Moment hierarchy for the spin-1/2 Heisenberg model on the J₁–J₂ triangular lattice, J = (1, 0.5)

Spins 1/2 sit on the infinite J₁–J₂ triangular lattice. Its 2D cell has one site (A), and A(1,0) is A shifted by (1,0) cells. Each cell's six bonds form two symmetry classes:
class 1, J₁ = 1: A–A(1,0), A–A(0,1), A–A(1,−1) (first neighbours, making a connected net)
class 2, J₂ = 0.5: A–A(1,1), A–A(2,−1), A–A(1,−2) (second neighbours, making separate nets)
H = Σ J Sᵢ·Sⱼ counts each bond once, with ħ = 1. Bound the ground-state energy per site, e.

Bounds and proved ranges are rounded outwards (lower ends down, upper ends up), and a tiny safety margin can shift even round values. Gaps and percentages come from the printed numbers.

Let c₁, c₂ be the means of ⟨S·S⟩ over each class. Then e = 3c₁ + 1.5 c₂. Adding angular momenta shows 12c₁ + 6c₂ ≥ −3 on a complete multipartite graph of 1 + 2 + 2 + 2 sites (A, A(1,0), A(−1,0), A(0,1), A(0,−1), A(1,−1), A(−1,1)). Multiplying by 0.25 gives e ≥ −0.7500.

Any state bounds e from above. These repeat a unit along the given cell vectors, perhaps with commuting or disjoint gates on top, so that interval arithmetic can evaluate them on the infinite lattice.
optimized unit | repeated by | e ≤
two unentangled spins | (1,0) (1,−2) | −0.375 + 10⁻⁶
two spins with 12 commuting gates exp(−iθSᶻSᶻ), one a bond, in local axes | (1,0) (1,−2) | −0.5099
one 16-site cluster | (4,−4) (2,2) | −0.5033
one 16-site cluster joined by three 4-site gates | (4,−4) (1,3) | −0.5285

The matrix ⟨P†Q⟩ over any list of operators is positive semidefinite in every state. A ground state averaged over symmetries keeps its energy, so entries can be equated under translations and 12 point operations, and many vanish or coincide by spin symmetries and time reversal. Optimizing over the remaining entries, or moments, is a semidefinite program, whose dual certificate is verified in interval arithmetic. The list is centred on A, with 1 included, and reach is the sum of an operator's sites' distances from the centre, in bonds. For example, with A, A(1,0), A(1,1) as sites 0 to 2, the matrix's real part, summed over components, includes
P \ Q | S₀ | S₁ | S₂ | iS₀×S₁ | iS₀×S₂
S₀ | 3/4 | c₁ | c₂ | −c₁ | −c₂
S₁ | c₁ | 3/4 | c₁ | c₁ | 0
S₂ | c₂ | c₁ | 3/4 | 0 | c₂
iS₀×S₁ | −c₁ | c₁ | 0 | 3/8 − (1/2)c₁ | (1/2)c₁
iS₀×S₂ | −c₂ | 0 | c₂ | (1/2)c₁ | 3/8 − (1/2)c₂

rung | operators added (how many) | moments | e ≥ | relative gap to −0.5285 | uncertified c₁, c₂ | seconds
1 | Sᵢ to reach 1 (13) | 6 | −1.1251 | 113% | −0.250, −0.250 | <0.1
2 | Sᵢ to reach 3 (91) | 36 | −1.1251 | 113% | −0.250, −0.250 | <0.1
3 | Sᵢ·Sⱼ on bonds to reach 4 (192) | 252 | −0.8787 | 66% | −0.197, −0.192 | 0.6
4 | Sᵢ×Sⱼ on bonds to reach 3 (114) | 474 | −0.6161 | 17% | −0.152, −0.107 | 2
5 | rank-2 SᵢSⱼ on bonds to reach 3 (114) | 474 | −0.6161 | 17% | −0.152, −0.107 | 2
6 | products of spins two steps apart to reach 2 (198) | 1188 | −0.5762 | 9.0% | −0.150, −0.085 | 6
7 | Sᵢ to reach 5 (241); Sᵢ·Sⱼ on bonds to reach 6 (450); Sᵢ×Sⱼ on bonds to reach 4 (192); rank-2 SᵢSⱼ on bonds to reach 6 (450) | 3835 | −0.5734 | 8.5% | −0.149, −0.084 | 82
Rank 2 is the symmetric traceless part of the tensor product, and pairs two steps apart get all three products. The levels of a triangular bipyramid require 7c₁ + 2c₂ ≥ −1.75, but rungs 1, 2 and 3 have −2.250, −2.250 and −1.763. Rung 4 has −1.278.

Starting from rung 6's −0.5762, each group of operators is either dropped or extended by one shell, and the extensions' gains were used to choose rung 7:
operators | e ≥ if dropped | next reach (how many) | moments | e ≥ if extended
Sᵢ | −0.5904 | 4 (157) | 1212 | −0.5744
Sᵢ·Sⱼ on bonds | −0.5763 | 5 (324) | 1558 | −0.5762
Sᵢ×Sⱼ on bonds | −0.5874 | 4 (192) | 1643 | −0.5761
rank-2 SᵢSⱼ on bonds | −0.5762 | 4 (192) | 1643 | −0.5762
products of spins two steps apart | −0.6161 | 3 (666) | 2728 | −0.5759
Dropping products of spins two steps apart costs most, 0.0399 or 84% of that rung's gap. Of the extensions that were run, that of Sᵢ gains most, 0.0018 or 3.8% of that rung's gap. Adding Sᵢ·Sⱼ on bonds gained 0.2464 at first, but only 0.0001 of that is lost by dropping them now.

Rung 7 raises the −0.7500 worked out above to −0.5734, with a separate certificate that isn't printed. So −0.5734 ≤ e ≤ −0.5285, which is 0.1535 to 0.1984 below the unentangled state's −0.375. Diagonalizing 18 sites with periods (5,−3) (1,3) gives an uncertified −0.5797, which the lower bound rules out for the infinite lattice. Minimizing and maximizing a mean under rung 6 and e ≤ −0.5285 bounds it too.
symmetry-averaged mean | rung 7, uncertified | best trial state | proved range
c₁ | −0.149 | −0.141 | −0.187 to −0.095
c₂ | −0.084 | −0.070 | −0.162 to 0.021
S·S on A–A(2,0) (2 steps) | 0.175 | not run | 0.056 to 0.240
S·S on A–A(2,1) (2 steps) | −0.037 | not run | −0.094 to 0.048
S·S on A–A(3,1) (3 steps) | −0.058 | not run | −0.172 to 0.118
S·S on A–A(4,0) (3 steps) | 0.134 | not run | ≥ −0.145
S·S on A–A(5,0) (4 steps) | −0.034 | not run | not run

At other values of J₂, rung 6 and a state with commuting gates, its repeating unit and angles chosen afresh for each row, give these bounds, beside the rung's uncertified means:
J₂ | e ≥ | e ≤ | relative gap | c₁ | c₂ | S·S on A–A(2,0)
−0.1 | −0.6512 | −0.5641 | 15% | −0.20 | 0.17 | −0.06
0.1 | −0.5693 | −0.4421 | 29% | −0.20 | 0.09 | 0.02
0.3 | −0.5441 | −0.4713 | 15% | −0.18 | −0.01 | 0.13
0.7 | −0.6398 | −0.5645 | 13% | −0.13 | −0.13 | 0.18
0.9 | −0.7242 | −0.6299 | 15% | −0.10 | −0.15 | 0.16
1.3 | −0.9234 | −0.7722 | 20% | −0.08 | −0.18 | 0.12